Effective mass along ∇y from the ground state's density, in a rectangular lattice with plane group p2mm

In the infinite continuum, H = −∇² + (∇²√ρ)/√ρ has ground state √ρ, where

ρ = 1 − 0.2 C₁ + 0.9 C₂ + 0.4 C₃
C₁ = cos y
C₂ = cos x cos y
C₃ = cos 2y

The coordinates are the phases of the reciprocal basis vectors, in which ∇² = ∂x² + 0.75∂y². For small k along ∇y the lowest band is φ|k|². Bound φ = m/m*, which is also a mean-field condensate's superfluid fraction at this density.

Bounds are rounded outwards (lower ones down, upper ones up). Percentages come from the printed numbers.

For periodic u, the state √ρ exp(iκ(y + u)) has energy κ²J, where J = ⟨ρ|∇(y + u)|²⟩ is a mean over the cell. The best u is exact to order κ², so φ = min J/0.75. Subdivision and a term-by-term estimate prove 0.22 ≤ ρ ≤ 2.5, so φ ≥ 0.22. By Cauchy–Schwarz, any conserved current also gives a lower bound. A uniform one gives φ ≥ 1/⟨1/ρ⟩ ≥ 0.73, and straight streamlines (Leggett) the mean of each line's harmonic mean, φ ≥ 0.76. At fixed y, ρ averages to 1 − 0.2 cos y + 0.4 cos 2y, so the best u(y) gives the harmonic mean of that, φ ≤ 0.91.

Any u has a residual r = ∇·ρ∇(y + u), and correcting it would lower J by exactly ⟨r (−∇·ρ∇)⁻¹ r⟩. Replacing ρ there by its extremes puts the minimum between J − R/0.22 and J − R/2.5, where R = ⟨r (−∇²)⁻¹ r⟩. These eight waves are needed, with −∇²f = tf:

wave | t | mean square
f₁ = sin y | 0.75 | 1/2
f₂ = cos x sin y | 1.75 | 1/4
f₃ = sin 2y | 3 | 1/2
f₄ = cos x sin 2y | 4 | 1/4
f₅ = sin 3y | 6.75 | 1/2
f₆ = cos 2x sin 2y | 7 | 1/4
f₇ = cos x sin 3y | 7.75 | 1/4
f₈ = sin 4y | 12 | 1/2

∇y·∇C₁ = −0.75 f₁, ∇y·∇C₂ = −0.75 f₂ and ∇y·∇C₃ = −1.5 f₃. So u = 0 has r = 0.15 f₁ − 0.675 f₂ − 0.6 f₃ and R = 0.15²×(1/2)/0.75 + 0.675²×(1/4)/1.75 + 0.6²×(1/2)/3 ≈ 0.1401, giving 0.15 ≤ φ ≤ 0.93, which gains nothing from below. Next vary u in f₁, f₂ and f₃.

−∇·(C₁∇f₁) = (3/4) f₃
−∇·(C₂∇f₁) = (3/4) f₄
−∇·(C₃∇f₁) = (3/8) f₁ + (9/8) f₅
−∇·(C₁∇f₂) = (5/4) f₄
−∇·(C₂∇f₂) = (3/8) f₃ + (7/8) f₆
−∇·(C₃∇f₂) = −(1/8) f₂ + (13/8) f₇
−∇·(C₁∇f₃) = (3/4) f₁ + (9/4) f₅
−∇·(C₂∇f₃) = (3/4) f₂ + (9/4) f₇
−∇·(C₃∇f₃) = 3 f₈

With coefficients c₁, c₂ and c₃, J = 0.75 − 0.15 c₁ + 0.3375 c₂ + 0.6 c₃ + 0.45 c₁² − 0.15 c₁c₃ + 0.425 c₂² + 0.3375 c₂c₃ + 1.5 c₃². Near its minimum, u = 0.14 f₁ − 0.34 f₂ − 0.16 f₃ has J ≈ 0.6363 and
r = 0.011 f₂ + 0.01575 f₃ − 0.1795 f₄ − 0.135 f₅ + 0.26775 f₆ + 0.545 f₇ + 0.192 f₈.
Then R ≈ 0.0171 (its largest parts being 56% from f₇, 15% from f₆ and 12% from f₄), so 0.744 ≤ φ ≤ 0.840. The best u has the symmetry of ∇y·∇ρ, and all such waves up to a cutoff give:

symmetrized waves in u | J/0.75 ≤ | φ ≥ | φ ≤ | width/(1 − φ) | time
3 with t ≤ 3 | 0.849 | 0.749 | 0.840 | 53% | 1 ms
7 with t ≤ 7 | 0.841 | 0.786 | 0.836 | 29% | 1 ms
16 with t ≤ 16.75 | 0.8275 | 0.8248 | 0.8273 | 1.4% | 1 ms
36 with t ≤ 37.75 | 0.82681 | 0.82663 | 0.82680 | 0.098% | 1 ms
80 with t ≤ 85.75 | 0.82676390 | 0.82676304 | 0.82676382 | 0.00045% | 5 ms

So 1.2095352 ≤ m*/m ≤ 1.2095365. Second order in ρ − 1 gives 1 − 0.1401/0.75, which is provably too low, by about 7.8% of 1 − φ. Along ∇x, φ lies in [0.867, 0.868], so that direction is lighter.

Changing the modulation gives:

ρ | second order | certified φ
1 − 0.1 C₁ + 0.45 C₂ + 0.2 C₃ | 0.953 | [0.956, 0.957]
1 + 0.1 C₁ − 0.45 C₂ − 0.2 C₃ | 0.953 | [0.942, 0.943]
1 + 0.9 C₂ + 0.4 C₃ | 0.833 | [0.842, 0.843]
1 − 0.2 C₁ + 0.4 C₃ | 0.900 | [0.903, 0.904]